The low levels of Be₄Li₂H₂²³⁺ as a piece of the simple cubic lattice

Nuclei 1–8, of charges 1, 4, 3, 3, 4, 4, 1, 4, are fixed at (0,0,0), (0,1,0), (1,1,0), (1,1,1), (1,2,0), (1,2,1), (2,0,1) and (2,1,1), in units of 0.6. An electron in ℝ³, at distances r₁, …, r₈ from them, has H = −½Δ − 1/r₁ − 4/r₂ − 3/r₃ − 3/r₄ − 4/r₅ − 4/r₆ − 1/r₇ − 4/r₈ in atomic units. Which levels lie below −23.805, and in what order?

Bounds are rounded outwards (lower ones down, upper ones up). Gaps come from the printed bounds.

The point group C₂ makes the sites within {1,7}, {2,8}, {3,4} and {5,6} equivalent. Its 2 symmetry sectors are named here by a function that belongs to each, about the centroid, (s) being the invariant one. The second level of (s) is called 2(s). One s orbital on each of the 8 sites spans 4×(s) and 4×(x), and the 24 p orbitals span 12×(s) and 12×(x).

The table gives the distances Rᵢⱼ and, from their unrounded values, the potential of the other charges Zⱼ and ⟨H⟩ (rounded up) in each nucleus's own 1s orbital.
site | to 1 | to 2 | to 3 | to 4 | to 5 | to 6 | to 7 | to 8 | Σ Zⱼ/Rᵢⱼ | 1s energy
1 | 0 | 0.6 | 0.849 | 1.04 | 1.34 | 1.47 | 1.34 | 1.47 | 22.3 | −16.3
2 | 0.6 | 0 | 0.6 | 0.849 | 0.849 | 1.04 | 1.47 | 1.34 | 22.4 | −30.1
3 | 0.849 | 0.6 | 0 | 0.6 | 0.6 | 0.849 | 1.04 | 0.849 | 29.9 | −32.7
5 | 1.34 | 0.849 | 0.6 | 0.849 | 0 | 0.6 | 1.47 | 1.04 | 25.2 | −32.8

By Birman–Schwinger, the levels below −(6.9)²/2 are as many as the eigenvalues above 6.9 of Σ ZᵢPᵢₙ/n, where Zᵢ is site i's charge and Pᵢₙ projects on its shell n of Sturmians (hydrogen orbitals with exponent 6.9) in the inner product of −½Δ + 23.805. Past shell N, replacing 1/n by 0 can only lower that count, and by 1/(N+1) only raise it. The larger count is finite once 24/(N+1) < 6.9, from N = 3 on. Interval arithmetic gives these numbers of levels in each sector, and of states in all:
N | (s) | (x) | states | time
2 | ≥0 | ≥0 | ≥0 | 2 ms
3 | 1–11 | 0–10 | 1–21 | 10 ms
4 | 2–4 | 1–4 | 3–8 | 20 ms
6 | 3 | 2–3 | 5–6 | 0.1 s
8 | 3 | 3 | 6 | 0.7 s
So exactly 6 states, not counting spin, lie below −23.805.

Moving the exponent from 6.9 until a count changes encloses each level E.
level | N=4 (0.2 s) | N=6 (0.4 s) | N=8 (1.8 s) | functions | last gap/(−E)
1(s) | [−39.5, −33.7] | [−38.24, −37.23] | [−38.05, −37.73] | 816 | 0.8%
2(s) | [−35.3, −25.5] | [−32.7, −30.3] | [−32.18, −31.48] | 816 | 2%
3(s) | [−32.0, −18.8] | [−28.3, −24.6] | [−27.6, −26.4] | 816 | 5%
1(x) | [−35.5, −25.7] | [−33, −31] | [−32.55, −31.95] | 816 | 2%
2(x) | [−33.9, −23.4] | [−30.4, −27.8] | [−29.76, −28.92] | 816 | 3%
3(x) | [−29.1, −16.5] | [−26.2, −23.2] | [−25.60, −24.69] | 816 | 4%
Of 9 pairs of levels in different sectors, these columns order 1, 5 and 8. N = 8 proves 1(s) < (1(x), 2(s), overlapping) < 2(x) < 3(s) < 3(x).

The counts are also what Lehmann's method needs. If (H−λ)(H+23.805) is negative on the span of m independent trial functions of a sector, the top m of its counted levels lie above λ. With Ritz's upper bounds, even-tempered s, p, d and f Gaussians of that symmetry give
1(s) in [−37.93736, −37.93716], 2(s) in [−31.92524, −31.92493] and 3(s) in [−27.1417, −27.1397] (608 functions, 34 s);
1(x) in [−32.32168, −32.32140], 2(x) in [−29.44855, −29.44767] and 3(x) in [−25.2957, −25.2934] (608 functions, 35 s).
Taking the better of each pair of bounds, 1(s) < 1(x) < 2(s) < 2(x) < 3(s) < 3(x).

The first excitation, to 1(x), costs between 5.61 and 5.62.

With all lengths times 0.5, N = 8 gives 1(s) in [−65.62, −65.46], 1(x) in [−49.10, −48.83], 2(s) in [−46.95, −46.67], 2(x) in [−42.63, −42.42], 3(s) in [−34.72, −34.39] and 3(x) in [−30.86, −30.56]. So these levels have the same order at both sizes.